A two-dimensional exciton near a dielectric interface in a magnetic field

At the distance d = 0.5 begins a medium with 1/3 times the permittivity, so v = 1/r + 0.5/√(r² + 1). In excitonic units the relative motion in the continuum plane has H = −½∇² + V, with V = −v + 0.005r² for equal masses and zero pseudomomentum in a field B = 0.2. Enclose E, the lowest level with angular momentum m = 1.

Bounds are rounded outwards (lower ones down, upper ones up), and coefficients so as to lower each tangent and raise the parabola. Gaps and percentages come from the printed numbers.

On radial functions, with measure r dr, H = −½(d²/dr² + (1/r)d/dr) + 0.5/r² + V. Near 0, v ≈ 1/r + 0.5, and far out v ≈ 1.5/r − 0.25/r³. Since V ≥ −1.5/r, the Coulomb level with no nodes, n = 3/2, gives E ≥ −1.5²/(2·1.5²) = −1/2. V is convex in 1/r, so it lies above its tangent at r = 1.6, −0.0361 − 1.346/r. Hence E ≥ −0.0361 − 1.346²/(2·1.5²) ≥ −0.4388. V is concave in r², so it lies below the parabola −0.834 + 0.04502r² that touches at r = 2.6. Its frequency is ω = √0.09004, so E ≤ −0.834 + 2ω ≤ −0.233.

The positive function ψ = r (r + 2.5)^(1.3) exp(−1.19r) has
  Hψ/ψ = V − 0.70805 + 1.005/r + 2.327/(r + 2.5) − 0.195/(r + 2.5)².
Interval arithmetic shows that this exceeds −0.405 everywhere, so by Barta's theorem E does too.
Some values, each from the unrounded v:
r | r·v | V | tangent | parabola | Hψ/ψ
0.06 | 1.03 | −17.2 | −22.5 | −0.834 | −0.245
0.2 | 1.10 | −5.49 | −6.77 | −0.832 | −0.338
0.5 | 1.22 | −2.45 | −2.73 | −0.823 | −0.390
1 | 1.35 | −1.35 | −1.38 | −0.789 | −0.403
2 | 1.45 | −0.704 | −0.709 | −0.654 | −0.402
3 | 1.47 | −0.446 | −0.485 | −0.429 | −0.403
5 | 1.49 | −0.173 | −0.305 | 0.292 | −0.373
10 | 1.50 | 0.350 | −0.171 | 3.67 | −0.0724

Temple's E ≥ ⟨H⟩ − variance/(ρ − ⟨H⟩) needs a floor ρ under all but one level of m = 1. The tangent at r = 3.5, with n = 5/2, gives 0.1733 − 1.874²/(2·2.5²) ≥ −0.1077. That is used as ρ. The trial φ = r (1 + (13/30)r)exp(−1.1r) has Hφ = r (23/150 − (1573/6000)r)exp(−1.1r) + (V + 1/r)φ, so ⟨H⟩ ≈ 0.37875 − 0.80867 + 0.03078 = −0.39914, the first term being kinetic, with variance 4.55e-4. Subtracting 4.55e-4/0.291 gives E ≥ −0.4008.

Lehmann's and Ritz's bounds from r (1 + (α − 2/3)r)exp(−αr), with a geometric sequence of α chosen afresh in each row. The moments (uncertified) are Ritz's, and the variance is that of the mixture with the highest Temple bound. Gaps are relative to the last ⟨v⟩.
functions | first α | ratio | ⟨r⟩ | ⟨v⟩ | variance | lower | upper | gap/⟨v⟩ | seconds, given the α
1 | 1.1 | – | 2.24 | 0.809 | 4.6e-4 | −0.4008 | −0.3991 | 0.0020 | 0.008
2 | 0.75 | 1.5 | 2.14 | 0.840 | 2.8e-5 | −0.400324 | −0.400245 | 9.4e-5 | 0.01
3 | 0.63 | 1.3 | 2.14 | 0.838 | 7.9e-6 | −0.400286 | −0.400259 | 3.2e-5 | 0.01
5 | 0.9 | 1.3 | 2.14 | 0.838 | 6.8e-7 | −0.4002626 | −0.4002603 | 2.7e-6 | 0.02
8 | 0.7 | 1.2 | 2.14 | 0.838 | 3.3e-8 | −0.40026112 | −0.40026100 | 1.4e-7 | 0.02

So −0.40026112 ≤ E ≤ −0.40026100. Half of the variance comes from r < 4.3 with one function, and from r < 4.7 with 8. Relative to ⟨v⟩, the earlier lower bounds fall short of the best upper one by 12% (Coulomb), 4.6% (tangent) and 0.57% (Barta).

Some low levels:
m, level | tangent | parabola | lower | upper
0, 1 | −2.489 | −0.861 | −2.44149 | −2.44148
1, 1 | −0.4388 | −0.233 | −0.40027 | −0.40026
0, 2 | −0.4388 | −0.0104 | −0.35203 | −0.35202
2, 1 | −0.1077 | −0.0104 | −0.07253 | −0.07252
1, 2 | −0.1077 | 0.1442 | −0.01241 | −0.01240
0, 3 | −0.1077 | 0.2765 | 0.02500 | 0.02502
So 2p lies at least 0.0482 below 2s.